Three lower bounds compared for a hindered plane rotor

(a) A plane rotor has H = −d²/dθ² + V with V = (1/5) cos 2θ, on 2π-periodic functions and in units of its rotational constant. E₀ is its lowest energy. Bound E₀ by a solvable potential, by a factorization and by Temple's inequality.
(b) As in (a), with V = (1/2) cos 2θ.

Bounds are rounded outwards (lower ones down, upper ones up), and energy variances are rounded up. Gaps, percentages and ratios of misses come from the rounded numbers as printed.

(a) The ground state has no node, so work among states even in θ. With c = cos θ ∈ [−1, 1], V = 2c²/5 − 1/5.

Without V, level n is n². Since
  V + 1/5 = 2c²/5 ≥ 0
min–max gives E₀ ≥ −1/5.

For real W(θ), integrating ‖ψ′ + Wψ‖² by parts gives H = A†A + U, with A = d/dθ + W and U = V + W′ − W². As A†A ≥ 0, E₀ ≥ inf U, and a number lies under U if the difference can be written with no negative term. With W = ac sin θ, U = a²c⁴ + (−a² + 2a + 2/5)c² − a − 1/5, and inf U is largest near a = −0.198. For W = −(c/5) sin θ,
  W′ = 1/5 − 2c²/5 and W² = c²/25 − c⁴/25
  U = c⁴/25 − c²/25
  U + 1/100 = c⁴/25 − c²/25 + 1/100 = (1/25)(c² − 1/2)² ≥ 0
so E₀ ≥ −1/100 = −0.01.

Let E₁ be the next level in this sector. Without V, level n is n². Since
  V + 1/5 = 2c²/5 ≥ 0
min–max gives E₁ ≥ 1 − 1/5 = 4/5. If E₁ ≥ ρ, then (H − E₀)(H − ρ) ≥ 0, so a state of mean energy η < ρ and variance σ² gives Temple's bounds η − σ²/(ρ − η) ≤ E₀ ≤ η.

For ψ = 1 − c²/10, Hψ = c²/50 − c⁴/25. Averaging over the normalized measure, ⟨cⁿ⁺²⟩/⟨cⁿ⟩ = (n + 1)/(n + 2) and odd moments vanish, so ⟨c²⟩ = 1/2, ⟨c⁴⟩ = 3/8, ⟨c⁶⟩ = 5/16 and ⟨c⁸⟩ = 35/128. Then
  ‖ψ‖² = ⟨c⁴/100 − c²/5 + 1⟩ = 3/800 − 1/10 + 1 = 723/800
  (ψ, Hψ) = ⟨c⁶/250 − 21c⁴/500 + c²/50⟩ = 1/800 − 63/4000 + 1/100 = −9/2000
  ‖Hψ‖² = ⟨c⁸/625 − c⁶/625 + c⁴/2500⟩ = 7/16000 − 1/2000 + 3/20000 = 7/80000
so η = (−9/2000)/(723/800) = −6/1205 and σ² = (7/80000)/(723/800) − (6/1205)² < 0.0000721. Thus E₀ ≥ −6/1205 − 0.0000721/(4/5 + 6/1205) > −0.005069.

So −0.005069 ≤ E₀ ≤ −0.004979, a gap of 0.046% of the zero-point energy (0.195). Numerically (uncertified) E₀ ≈ −0.0049945. On the same scale the lower bounds −0.200000, −0.010000 and −0.005069 miss it by 100%, 2.6% and 0.038%, and the upper by 0.0079%. Here Temple's inequality comes 0.0050055/0.0000745 ≈ 67 times closer than the factorization.

(b) With c = cos θ ∈ [−1, 1], V = c² − 1/2.

Without V, level n is n². Since
  V + 1/2 = c² ≥ 0
min–max gives E₀ ≥ −1/2.

With W = (bc³ + ac) sin θ, U = b²c⁸ + (2ab − b²)c⁶ + (a² − 2ab + 4b)c⁴ + (−a² + 2a − 3b + 1)c² − a − 1/2, and inf U is largest near a = −0.467 and b = −0.0601. For W = (−3c³/50 − 7c/15) sin θ,
  W′ = −6c⁴/25 − 113c²/150 + 7/15 and W² = −9c⁸/2500 − 131c⁶/2500 − 182c⁴/1125 + 49c²/225
  U = 9c⁸/2500 + 131c⁶/2500 − 88c⁴/1125 + 13c²/450 − 1/30
  U + 1/30 = c²(c² − 2/3)²(9c²/2500 + 15073/277500) + (8/2775)c²(c² − 77/60)² ≥ 0
so E₀ ≥ −1/30 > −0.033334.

Without V, level n is n². Since
  V + 1/2 = c² ≥ 0
min–max gives E₁ ≥ 1 − 1/2 = 1/2.

For ψ = 1 − 13c²/60, Hψ = −13c⁴/60 + 29c²/120 − 1/15. Averaging over the normalized measure, ⟨cⁿ⁺²⟩/⟨cⁿ⟩ = (n + 1)/(n + 2) and odd moments vanish, so ⟨c²⟩ = 1/2, ⟨c⁴⟩ = 3/8, ⟨c⁶⟩ = 5/16 and ⟨c⁸⟩ = 35/128. Then
  ‖ψ‖² = ⟨169c⁴/3600 − 13c²/30 + 1⟩ = 169/9600 − 13/60 + 1 = 2563/3200
  (ψ, Hψ) = ⟨169c⁶/3600 − 1937c⁴/7200 + 461c²/1800 − 1/15⟩ = 169/11520 − 1937/19200 + 461/3600 − 1/15 = −143/5760
  ‖Hψ‖² = ⟨169c⁸/3600 − 377c⁶/3600 + 419c⁴/4800 − 29c²/900 + 1/225⟩ = 1183/92160 − 377/11520 + 419/12800 − 29/1800 + 1/225 = 181/153600
so η = (−143/5760)/(2563/3200) = −65/2097 and σ² = (181/153600)/(2563/3200) − (65/2097)² < 0.000511. Thus E₀ ≥ −65/2097 − 0.000511/(1/2 + 65/2097) > −0.031960.

So −0.031960 ≤ E₀ ≤ −0.030996, a gap of 0.21% of the zero-point energy (0.469). Numerically (uncertified) E₀ ≈ −0.0310394. On the same scale the lower bounds −0.500000, −0.033334 and −0.031960 miss it by 100%, 0.49% and 0.20%, and the upper by 0.0093%. Here Temple's inequality comes 0.0022946/0.0009206 ≈ 2.5 times closer than the factorization.